Handy–Bessis bounds for the asymmetric double well x⁴ − 3x³ + 0.1x²

A particle on the whole line has H = ½p² + V, with V = x⁴ − 3x³ + 0.1x² and ħ = m = 1. V has a local minimum of −8.04 at x ≈ 2.23; a local minimum of 0 at x = 0; a local maximum of 1.67×10⁻⁵ at x ≈ 0.0224. Bound the lowest level, E₀.

Bounds, including derived ones, are rounded outwards (lower ones down, upper ones up). Widths come from the printed numbers.

The lowest state has no node, so μₜ = ∫xᵗψ dx are the moments of a positive measure. For a test function h, (H − E)h = R with
  R = −0.5h″ + (x⁴ − 3x³ + 0.1x² − E)h.
At E = E₀, ∫Rψ dx = 0. Taking h = xᵗ gives
  μₜ₊₄ − 3μₜ₊₃ + 0.1μₜ₊₂ − Eμₜ − 0.5t(t − 1)μₜ₋₂ = 0
With μ₀ = 1, in terms of E, μ₁, μ₂ and μ₃,
  μ₄ = E − 0.1μ₂ + 3μ₃
  μ₅ = 3E + Eμ₁ − 0.3μ₂ + 8.9μ₃
  μ₆ = 1 + 8.9E + 3Eμ₁ − 0.89μ₂ + Eμ₂ + 26.4μ₃
  μ₇ = 3 + 26.4E + 3μ₁ + 8.9Eμ₁ − 2.64μ₂ + 3Eμ₂ + 78.31μ₃ + Eμ₃

Their Hankel matrix must be positive. For instance,
  μ₂μ₄ − μ₃² = Eμ₂ − 0.1μ₂² + 3μ₂μ₃ − μ₃² ≥ 0
  μ₄μ₆ − μ₅² = E − 0.1E² − 3E²μ₁ − 0.1μ₂ + 0.02Eμ₂ + E²μ₂ + 3μ₃ − 0.3Eμ₃ − E²μ₁² + 0.3Eμ₁μ₂ − 8.8Eμ₁μ₃ − 0.001μ₂² − 0.1Eμ₂² + 0.03μ₂μ₃ + 3Eμ₂μ₃ − 0.01μ₃² ≥ 0
Where that fails, some h has R > 0, which the integral above forbids at E₀. At E = −7,
  h = x⁴ − 9x³ + 28x² − 35.3x + 16.8
  h″ = 12x² − 54x + 56
  R = x⁸ − 12x⁷ + 55.1x⁶ − 120.2x⁵ + 132.5x⁴ − 116.93x³ + 191.68x² − 220.1x + 89.6
R is positive, with minimum 0.027 at x ≈ 2.21. As h > 0 too, the local energy E + R/h exceeds E, and E₀ > −7 (Barta).
At E = −5.2,
  h = x⁸ − 10x⁷ + 34x⁶ − 40x⁵ + 10x⁴ − 80x³ + 260x² − 288.4x + 120.2
  h″ = 56x⁶ − 420x⁵ + 1020x⁴ − 800x³ + 120x² − 480x + 520
  R = x¹² − 13x¹¹ + 64.1x¹⁰ − 143x⁹ + 138.6x⁸ − 166x⁷ + 649.8x⁶ − 1074.4x⁵ + 553.4x⁴ − 405.44x³ + 1304.02x² − 1259.68x + 365.04
R is positive, with minimum 0.33 at x ≈ 2.57. Here h changes sign at x ≈ 1.25 and 2.94. Kept only where h < 0, so that hR < 0, the test function is a trial state of energy below E, so E₀ < −5.2.
The table has the best bounds found as more moments are used, each with an exactly checked h. Diagonalization guides the search for E. The interval's width is relative to the first excitation energy, E₁ − E₀ ≈ 3.77.

moments up to | matrix size | E₀ | width | seconds
x⁴ | 3 | ≥ −8.1 | — | 0.02
x⁶ | 4 | ≥ −8.1 | — | 0.02
x⁸ | 5 | ≥ −6.9 | — | 0.04
x¹⁰ | 6 | [−6.7, −1.4] | 1.4 | 0.06
x¹² | 7 | [−6.5, −5.3] | 0.32 | 0.05
x¹⁴ | 8 | [−6.08, −5.42] | 0.18 | 0.05
x¹⁶ | 9 | [−6.08, −5.80] | 0.074 | 0.06
x²⁰ | 11 | [−5.938, −5.878] | 0.016 | 0.08
x²⁴ | 13 | [−5.9235, −5.911] | 0.0033 | 0.1
x²⁸ | 15 | [−5.9204, −5.9182] | 5.8×10⁻⁴ | 0.2
x³² | 17 | [−5.91916, −5.91877] | 1.0×10⁻⁴ | 0.2
x⁴⁰ | 21 | [−5.9189270, −5.918916] | 2.9×10⁻⁶ | 0.4

Any positive factor may multiply both the measure and the test function, which changes the recursion. With moments up to x¹⁶, and factors scaled to the diagonalized state's size:

factor | E₀ | width
exp(−0.02x²) | [−6.06, −5.79] | 0.072
exp(−0.06x²) | [−6.03, −5.77] | 0.069
exp(−0.14x²) | [−5.99, −5.75] | 0.064

With the factor exp(−0.14x²),
  R = −0.5h″ + 0.28xh′ + (x⁴ − 3x³ + 0.0608x² + 0.14 − E)h
  μₜ₊₄ − 3μₜ₊₃ + 0.0608μₜ₊₂ + [0.14(2t + 1) − E]μₜ − 0.5t(t − 1)μₜ₋₂ = 0
At E = −6.6,
  h = x⁶ − 8x⁵ + 21x⁴ − 20x³ + 10x² − 15x + 15.1
  h′ = 6x⁵ − 40x⁴ + 84x³ − 60x² + 20x − 15
  h″ = 30x⁴ − 160x³ + 252x² − 120x + 20
  R = x¹⁰ − 11x⁹ + 45.0608x⁸ − 83.4864x⁷ + 79.6968x⁶ − 111.336x⁵ + 210.768x⁴ − 117.812x³ − 52.08192x² − 45.3x + 91.774
R is positive, with minimum 0.15 at x ≈ 2.21. Also h > 0, so E₀ > −6.6.
At E = −5.2,
  h = x⁸ − 12x⁷ + 54x⁶ − 110x⁵ + 94x⁴ − 23x³ + 20x² − 54x + 33.6
  h′ = 8x⁷ − 84x⁶ + 324x⁵ − 550x⁴ + 376x³ − 69x² + 40x − 54
  h″ = 56x⁶ − 504x⁵ + 1620x⁴ − 2200x³ + 1128x² − 138x + 40
  R = x¹² − 15x¹¹ + 90.0608x¹⁰ − 272.7296x⁹ + 434.8632x⁸ − 399.288x⁷ + 445.7952x⁶ − 604.7984x⁵ − 5.944x⁴ + 853.7768x³ − 443.95712x² − 234.48x + 159.424
R is positive, with minimum 0.72 at x ≈ 1.82. Here h changes sign at x ≈ 1.31 and 3.06, so E₀ < −5.2.

moments up to | E₀ with this factor | width | seconds
x⁴ | ≥ −8.2 | — | 0.02
x⁶ | [−7.8, 2.7] | 2.8 | 0.03
x⁸ | [−7.1, −0.8] | 1.7 | 0.03
x¹⁰ | [−6.39, −1.8] | 1.2 | 0.04
x¹² | [−6.39, −5.44] | 0.25 | 0.04
x¹⁴ | [−6.14, −5.66] | 0.13 | 0.05
x¹⁶ | [−5.99, −5.75] | 0.064 | 0.06
x²⁰ | [−5.937, −5.894] | 0.011 | 0.09
x²⁴ | [−5.925, −5.9167] | 0.0022 | 0.1
x²⁸ | [−5.9196, −5.9182] | 3.7×10⁻⁴ | 0.2
x³² | [−5.91898, −5.91876] | 5.8×10⁻⁵ | 0.2
x⁴⁰ | [−5.9189267, −5.9189217] | 1.3×10⁻⁶ | 0.4

Let E* be the lowest level for V = x⁴ − 1.5x³ + 0.1x². With test functions exp(−0.14x²) h,
  R = −0.5h″ + 0.28xh′ + (x⁴ − 1.5x³ + 0.0608x² + 0.14 − E)h
  μₜ₊₄ − 1.5μₜ₊₃ + 0.0608μₜ₊₂ + [0.14(2t + 1) − E]μₜ − 0.5t(t − 1)μₜ₋₂ = 0
  μ₄ = (−175 + 1250E − 76μ₂ + 1875μ₃)/1250
  μ₅ = (−525 + 3750E − 1050μ₁ + 2500Eμ₁ − 228μ₂ + 5473μ₃)/2500
  μ₆ = (2167225 + 6841250E − 1968750μ₁ + 4687500Eμ₁ − 2603448μ₂ + 3125000Eμ₂ + 9976875μ₃)/3125000
At E = 0.2,
  h = x⁶ − 2x⁵ − 2x⁴ − 3x² + 15x + 29.2
  h′ = 6x⁵ − 10x⁴ − 8x³ − 6x + 15
  h″ = 30x⁴ − 40x³ − 24x² − 6
  R = x¹⁰ − 3.5x⁹ + 1.0608x⁸ + 2.8784x⁷ − 1.5016x⁶ + 16.82x⁵ − 10.6024x⁴ − 22.888x³ + 12.27536x² + 3.3x + 1.248
R is positive, with minimum 0.084 at x ≈ 1.01. Also h > 0, so E* > 0.2.
At E = 0.7,
  h = x⁶ − 5x⁵ − 20x⁴ + 100x³ + 300x² − 400x − 600
  h′ = 6x⁵ − 25x⁴ − 80x³ + 300x² + 600x − 400
  h″ = 30x⁴ − 100x³ − 240x² + 600x + 600
  R = x¹⁰ − 6.5x⁹ − 12.4392x⁸ + 129.696x⁷ + 149.904x⁶ − 848.12x⁵ − 7.96x⁴ + 953.68x³ + 83.52x² − 188x + 36
R is positive, with minimum 8.2 at x ≈ 0.238. Here h changes sign at x ≈ −1.02 and 1.83, so E* < 0.7.
Moments up to x⁴⁰ put E* in [0.35679251, 0.35679260], and E* − E₀ in [6.27571421, 6.27571930].